The mixture A₆B₄ in a one-dimensional trap, with contact forces

Six bosons A of mass 1 and four bosons B of mass 2 move in ℝ, each with p²/2m + ½mx² (ħ = ω = 1). A pair at distance r has V = 0 for AA, V = −0.4δ(r) for AB and V = −0.1δ(r) for BB. E is the ground-state energy.

Bounds, including those on the pairs' levels, are rounded outwards (lower ones down, upper ones up). The gap and percentages come from the printed numbers.

The total mass is 6 + 8 = 14. Post's identity makes H − 1/2 a sum of pair terms ½wp² + ½kr² + V, with k = mm′/14 and w = (m + m′)²/(14mm′). For gδ(r) the lowest level is η√(wk), where 2Γ(¾ − η/2)/Γ(¼ − η/2) = −γ and γ = g/(w³k)^¼.
pair | number | k | w | √(wk) | γ | η | level ≥
AA | 15 | 1/14 | 2/7 | 0.1429 | 0 | 0.5000 | 0.0714
AB | 24 | 1/7 | 9/28 | 0.21429 | −1.524127 | −1.07142 | −0.2296
BB | 6 | 2/7 | 2/7 | 0.2857 | −0.3500 | 0.2731 | 0.0780
So E ≥ 0.5 + 15 × 0.0714 − 24 × 0.2296 + 6 × 0.0780 = −3.4714.

The internal kinetic energy of A₆ and B₄ can be reshared, since any normalized mix of pᵢ − P/N, pⱼ − P′/N′ and two species' relative momentum is conjugate to r, with P and P′ their total momenta. A share s from N bosons of total mass M gives like pairs w = 4s/M, and n unlike pairs √w = Σ√(s(N − 1)²/Mn) + √((M + M′)²/14MM′n). A gives 0.065 (was 3/7) to AA and 0.935 (was 4/7) to AB; B gives 0.724 (was 3/7) to AB and 0.276 (was 4/7) to BB (10 ms to optimize).
pair | w, rounded down | √(wk) | γ | η | level ≥
AA | 0.065 × 2/3 ≥ 0.043333 | 0.05563 | 0 | 0.5000 | 0.0278
AB | [√(0.935 × 25/144) + √(0.724 × 3/64) + √(7/576)]² ≥ 0.48630 | 0.2636 | −1.11727 | −0.4858 | −0.1281
BB | 0.276 × 1/2 ≥ 0.13800 | 0.19857 | −0.6041 | 0.06597 | 0.0130
Now E ≥ 0.5 + 15 × 0.0278 − 24 × 0.1281 + 6 × 0.0130 = −2.0794.

From above take exp(−½Σar²), with a = 0.094 for AA, 0.35 for AB and 0.44 for BB. A pair has ⟨r²⟩ = (1/2)R and ⟨δ⟩ = 1/√(πR), where R is its resistance in a network of conductances a. Modes within A have stiffness 6 × 0.094 + 4 × 0.35 = 1.964 and within B have stiffness 6 × 0.35 + 4 × 0.44 = 3.86. Energies are rounded up.
pair | R | (1/4)a(1/m + 1/m′) | (1/4)kR | ⟨V⟩ | all such pairs
AA | 2/1.964 ≈ 1.018 | 0.0470 | 0.0182 | 0 | 0.9780
AB | (5/6)/1.964 + (3/4)/3.86 + 1/8.400 ≈ 0.7377 | 0.1313 | 0.0264 | −0.2627 | −2.5200
BB | 2/3.86 ≈ 0.5181 | 0.1100 | 0.0371 | −0.0783 | 0.4128
With the centre of mass, E ≤ −0.6292.

So −2.0794 ≤ E ≤ −0.6292. The gap 1.4502 is 21% of the trial state's Σ|⟨V⟩| = 6.77, and resharing closed 49% of Post's. Gaussians of the unrounded widths overshoot the reshared levels by totals of 0.0156 for AA, 1.3587 for AB and 0.0743 for BB, leaving 0.0016 for the trial state's extra kinetic energy and rounding.

Changing only AB gives:
V for AB | A's share to AB | Post | reshared | upper
0.4δ(r) | 0.64 | 7.223 | 7.235 | 8.616
−0.2δ(r) | 0.81 | 1.607 | 1.812 | 2.234
−0.8δ(r) | 0.991 | −21.719 | −13.871 | −8.479